Is there a gap in a chain of 3 species with biased exchange?

Each site of an infinite chain has the states |0⟩, |1⟩, |2⟩, and H = Σhᵢ, where hᵢ acts on 2 consecutive sites as P₁ + P₂ + 2P₃, with orthogonal projectors on
P₁: |01⟩ − 2|10⟩
P₂: 2|02⟩ − 3|20⟩
P₃: |12⟩ − 2|21⟩
Bound Δ, the infimum of the positive spectrum over all finite defects and domain walls between zero-energy states.

All bounds are rounded outwards (lower ones down, upper ones up). The factor after “at least” comes from the printed bounds, and is rounded down.

The moves conserve the counts N(1) and N(2). Up to period 3, the repeating patterns on which no term acts are 0, 1 and 2.

Upper bounds. H maps a finite defect in such patterns only to other shapes and positions of it, and any positive level among these is at least Δ (z is the Bloch phase per step, tried at ±1). A search of hundreds of defects for low levels gave these examples:
- …111 2 111… only hops, in steps of 1. On it 5H = 10 − 4z − 4z⁻¹. At z = 1 this is 2/5.
- …000 1 000… only hops, in steps of 1. On it 5H = 5 − 2z − 2z⁻¹. At z = 1 this is 1/5.
- …000 2 000… only hops, in steps of 1. On it 13H = 13 − 6z − 6z⁻¹. At z = 1 this is 1/13.

On 3 sites, h₁+h₂ splits the strings on which it acts into connected classes:
001 010 100 (and 1 more with this spectrum): [[1,−2,0], [−2,5,−2], [0,−2,4]]/5, eigenvalues 0, 3/5, 7/5
002 020 200 (and 1 more with this spectrum): [[4,−6,0], [−6,13,−6], [0,−6,9]]/13, eigenvalues 0, 7/13, 19/13
012 021 102 120 201 210: [[39,−52,−26,0,0,0], [−52,124,0,0,−30,0], [−26,0,72,−30,0,0], [0,0,−30,71,0,−52], [0,−30,0,0,58,−26], [0,0,0,−52,−26,156]]/65, eigenvalues 0, 0.527, 0.717, 1.48, 2.39, …
112 121 211 (and 1 more with this spectrum): [[2,−4,0], [−4,10,−4], [0,−4,8]]/5, eigenvalues 0, 6/5, 14/5

Lower bounds. Let εₘ be the least nonzero level of m consecutive terms with open ends. Terms more than 1 apart commute, so their products are ≥ 0, and ‖h‖ ≤ 2. Squaring the block and adding its translates, as Knabe did, then gives Δ ≥ (mεₘ − 2)/(m − 1), which no length below makes positive. A semidefinite program also finds a γ for which H² − γH splits into positive m-term pieces and positive distant products, so Δ ≥ γ.
m | largest matrix | εₘ ≥ | in the class of | unknowns in the program | γ | seconds
2 | 6 | 0.5272 | 012 | 3 | 0.0769230 | 0.04
3 | 12 | 0.3375 | 0122 | – | not run | 0.01
4 | 30 | 0.2458 | 01222 | – | not run | 0.03
5 | 90 | 0.1952 | 012222 | – | not run | 0.06
6 | 210 | 0.1643 | 0122222 | – | not run | 0.2

A short certificate, checked exactly, is M = {h₁,h₂} + ΣᵢΣ_P aᵢ(P) g(P) Pᵢ ≥ 0, where h = Σg(P) P:
projector | g | a₁, a₂ | g − Σa
P₁ | 1 | 2/3, 10/39 | 1/13
P₂ | 1 | 6/13, 6/13 | 1/13
P₃ | 2 | 1/2, 37/26 | 1/13
The anticommutators have total weight 1 at distance 1, as in H², and farther terms commute and have products ≥ 0. So the translates of M add up to at most H² − (1/13)H, and Δ ≥ 1/13. On each class of connected states on which a term acts, M is
001 010 100 (and 1 more with this spectrum): [[50,−178,156], [−178,642,−572], [156,−572,520]]/975, characteristic polynomial x(24375x² − 30300x + 224), eigenvalues 0, 0.00744, 1.24
002 020 200 (and 1 more with this spectrum): [[24,−60,36], [−60,150,−90], [36,−90,54]]/169, eigenvalues 0 (×2), 228/169
012 021 102 120 201 210: eigenvalues 0, 0.0179, 0.0300, 1.49, 4.05, …
112 121 211 (and 1 more with this spectrum): [[185,−474,208], [−474,1221,−546], [208,−546,260]]/325, characteristic polynomial x(8125x² − 41650x + 1953), eigenvalues 0, 0.0473, 5.08

The certificate meets the last defect's level, so Δ = 1/13 exactly. The level ε₆ exceeds Δ by a factor of at least 2.1.